Energy bounds for the spin-1 transverse-field Ising chain with correlated random bonds

An infinite chain has spins Sₙ of length 1 (ħ = 1). A bond of type A adds −0.5 SˣₙSˣₙ₊₁ to H, and one of type B adds −SˣₙSˣₙ₊₁. Each site adds −0.5 Sᶻₙ. The letters form a Markov chain: A follows A with probability 1/2, and follows B with probability 3/4. Bound the ground-state energy per site, e.

Bounds are rounded outwards (lower ones down, upper ones up). Gaps come from the printed bounds.

A and B have frequencies 3/5 and 2/5. Share each term equally among the windows of three spins that hold it. H is the sum of the windows' operators, so e is at least the mean of their lowest levels.

bonds | frequency | operator | lowest level
AA | 3/10 | −0.25 Sˣ₁Sˣ₂ − 0.25 Sˣ₂Sˣ₃ − (1/6) Sᶻ₁ − (1/6) Sᶻ₂ − (1/6) Sᶻ₃ | −0.6448
AB | 3/10 | −0.25 Sˣ₁Sˣ₂ − 0.5 Sˣ₂Sˣ₃ − (1/6) Sᶻ₁ − (1/6) Sᶻ₂ − (1/6) Sᶻ₃ | −0.8504
BA | 3/10 | −0.5 Sˣ₁Sˣ₂ − 0.25 Sˣ₂Sˣ₃ − (1/6) Sᶻ₁ − (1/6) Sᶻ₂ − (1/6) Sᶻ₃ | −0.8504
BB | 1/10 | −0.5 Sˣ₁Sˣ₂ − 0.5 Sˣ₂Sˣ₃ − (1/6) Sᶻ₁ − (1/6) Sᶻ₂ − (1/6) Sᶻ₃ | −1.0695

So e ≥ −0.8107.

From above, cut the chain into blocks in symmetrized ground states, so that cut bonds average to zero. For example, open blocks have ground energies −1.068 for A, −1.307 for B, −2.269 for AAA, −2.585 for AAB, −2.619 for ABA, −2.992 for ABB, −2.927 for BAB and −3.373 for BBB. Cuts chosen from left to right, each after seeing the bonds of the longest allowed block and the next bond, give e ≤ −0.606 for blocks of up to 2 spins, −0.693 for 4, −0.727 for 6 and −0.745 for 8.

In the optimized lower bounds below, each window may pass to the next any operator on their common spins, which can beat the shares printed above. A gap is the distance to −0.745, as a fraction of |e| ≈ 0.745.

spins | words | equal shares | gap | optimized | gap | time
3 | 4 | −0.8107 | 8.8% | −0.799 | 7.2% | 0.1 s
4 | 8 | −0.809 | 8.6% | −0.796 | 6.8% | 1 s

Hence −0.796 ≤ e ≤ −0.745. The lower bound comes from the optimized windows of four spins in this table, by a separate certificate that is not printed. As an uncertified estimate, a matrix-product state on a typical sample of 1500 bonds has −0.795 per site.